19 free fermions in a floor plan of eight rectangles

· A · · ·
· B C D E
F G · · ·
H · · · ·

The lettered columns are 2, 3, 2, 2 and 2 wide, and the rows, from the top, 2, 2, 3 and 1 high. Spinless fermions fill the lowest 19 levels λₙ of the continuum −∇² in their union, which has hard walls. Bound each level and the total energy. What would spin change?

Bounds are rounded outwards (lower ones down, upper ones up). Gaps and percentages come from the printed bounds.

With area 41, the Li–Yau bound on the sum is 2π×19²/41 ≥ 55.32. Cutting the region into rectangles, and freeing each side that isn't entirely wall, lowers every level. A rectangle's levels are π² times the sum of (half-waves/length)² along x and y:

piece | size | hard on | levels/π²
AB | 3×4 | left, top | (1/6)² + (1/8)² = 25/576; (1/6)² + (3/8)² = 97/576; (1/2)² + (1/8)² = 17/64; (1/2)² + (3/8)² = 25/64; (1/6)² + (5/8)² = 241/576; (1/2)² + (5/8)² = 41/64; (5/6)² + (1/8)² = 409/576; too high: (1/6)² + (7/8)² = 457/576
CDE | 6×2 | right, bottom, top | (1/12)² + (1/2)² = 37/144; (1/4)² + (1/2)² = 5/16; (5/12)² + (1/2)² = 61/144; (7/12)² + (1/2)² = 85/144; too high: (3/4)² + (1/2)² = 13/16
FH | 2×4 | left, bottom, top | (1/4)² + (1/4)² = 1/8; (1/4)² + (1/2)² = 5/16; (1/4)² + (3/4)² = 5/8; (3/4)² + (1/4)² = 5/8; too high: (3/4)² + (1/2)² = 13/16
G | 3×3 | right, bottom | (1/6)² + (1/6)² = 1/18; (1/6)² + (1/2)² = 5/18; (1/2)² + (1/6)² = 5/18; (1/2)² + (1/2)² = 1/2; too high: (1/6)² + (5/6)² = 13/18

Hard partitions raise every level:

piece | size | levels/π²
ABG | 3×7 | (1/3)² + (1/7)² = 58/441; (1/3)² + (2/7)² = 85/441; (1/3)² + (3/7)² = 130/441; (1/3)² + (4/7)² = 193/441; (2/3)² + (1/7)² = 205/441; (2/3)² + (2/7)² = 232/441; (1/3)² + (5/7)² = 274/441; (2/3)² + (3/7)² = 277/441; (2/3)² + (4/7)² = 340/441; (1/3)² + (6/7)² = 373/441; (2/3)² + (5/7)² = 421/441; too high: 1 + (1/7)² = 50/49
CDE | 6×2 | (1/6)² + (1/2)² = 5/18; (1/3)² + (1/2)² = 13/36; (1/2)² + (1/2)² = 1/2; (2/3)² + (1/2)² = 25/36; (5/6)² + (1/2)² = 17/18; too high: (1/6)² + 1 = 37/36
FH | 2×4 | (1/2)² + (1/4)² = 5/16; (1/2)² + (1/2)² = 1/2; (1/2)² + (3/4)² = 13/16; too high: 1 + (1/4)² = 17/16

Crouzeix–Raviart levels μₙ on triangles of diameter at most h give 1/λₙ ≤ 1/μₙ + (0.1893h)² (Liu). This proves λ₂₁ ≥ 9.34, which lets the Lehmann–Goerisch method turn 20 piecewise polynomial Ritz functions into lower bounds. Level by level, there are four lower bounds and two upper ones:

n | ≥ cut | ≥ enclosing 11×8 box | ≥ Liu | ≥ Lehmann | ≤ Ritz | ≤ partitioned
1 | 0.428 | 0.235 | 0.987 | 0.99719 | 0.99720 | 1.299
2 | 0.548 | 0.480 | 1.450 | 1.46153 | 1.46154 | 1.903
3 | 1.233 | 0.698 | 2.171 | 2.18753 | 2.18755 | 2.742
4 | 1.662 | 0.888 | 2.587 | 2.60965 | 2.60966 | 2.910
5 | 2.535 | 0.943 | 2.810 | 2.83267 | 2.83268 | 3.085
6 | 2.621 | 1.350 | 3.146 | 3.18145 | 3.18147 | 3.565
7 | 2.741 | 1.459 | 3.627 | 3.67340 | 3.67343 | 4.320
8 | 2.741 | 1.469 | 3.946 | 3.99283 | 3.99286 | 4.588
9 | 3.084 | 1.714 | 4.151 | 4.19770 | 4.19772 | 4.935
10 | 3.084 | 1.921 | 4.656 | 4.71414 | 4.71417 | 4.935
11 | 3.855 | 2.122 | 4.842 | 4.90202 | 4.90206 | 5.193
12 | 4.129 | 2.193 | 5.384 | 5.47997 | 5.48008 | 6.133
13 | 4.180 | 2.548 | 5.850 | 5.93559 | 5.93573 | 6.200
14 | 4.934 | 2.656 | 6.018 | 6.11688 | 6.11697 | 6.854
15 | 5.825 | 2.692 | 6.689 | 6.79869 | 6.79898 | 7.610
16 | 6.168 | 2.793 | 7.128 | 7.27112 | 7.27139 | 8.020
17 | 6.168 | 3.090 | 7.482 | 7.62976 | 7.63064 | 8.348
18 | 6.322 | 3.201 | 7.900 | 8.05581 | 8.05772 | 9.322
19 | 7.008 | 3.427 | 8.036 | 8.21532 | 8.21653 | 9.423

Below, bracketing sums the cut and partitioned columns, and the finer Liu row and the last row sum theirs. The other rows are separate runs. Rows with a polynomial degree use Lehmann–Goerisch and Ritz, on meshes that are plain or graded towards the re-entrant corners. Liu's totals are compared with the last upper bound.

method | size | total ≥ | total ≤ | gap/upper | time
bracketing | 4 and 3 pieces | 69 | 102 | 32% | –
Liu, h = 0.90 | 386 edges | 72.92 | – | 19% | 70 ms
Liu, h = 0.23 | 6584 edges | 88.86 | – | 1.5% | 1.0 s
degree 2 | 107 functions | no bound, as Ritz value 20 is 10.27 | 97.77 | – | 6 ms
degree 3 | 265 functions | 87.4 | 91.0 | 4.0% | 20 ms
degree 3, graded | 673 functions | 88.7 | 90.7 | 2.2% | 50 ms
degree 5, graded | 3111 functions | 90.2532 | 90.2584 | 0.0058% | 0.3 s

With spin ½, the 19 particles can share orbitals.

up, down | lower | upper | share of the polarized energy
18, 1 | 83.035 | 83.040 | 92%
17, 2 | 76.440 | 76.443 | 85%
16, 3 | 70.998 | 71.000 | 79%
15, 4 | 66.337 | 66.339 | 73%
14, 5 | 62.371 | 62.372 | 69%
13, 6 | 59.435 | 59.437 | 66%
12, 7 | 57.173 | 57.174 | 63%
11, 8 | 55.686 | 55.687 | 62%
10, 9 | 54.982 | 54.983 | 61%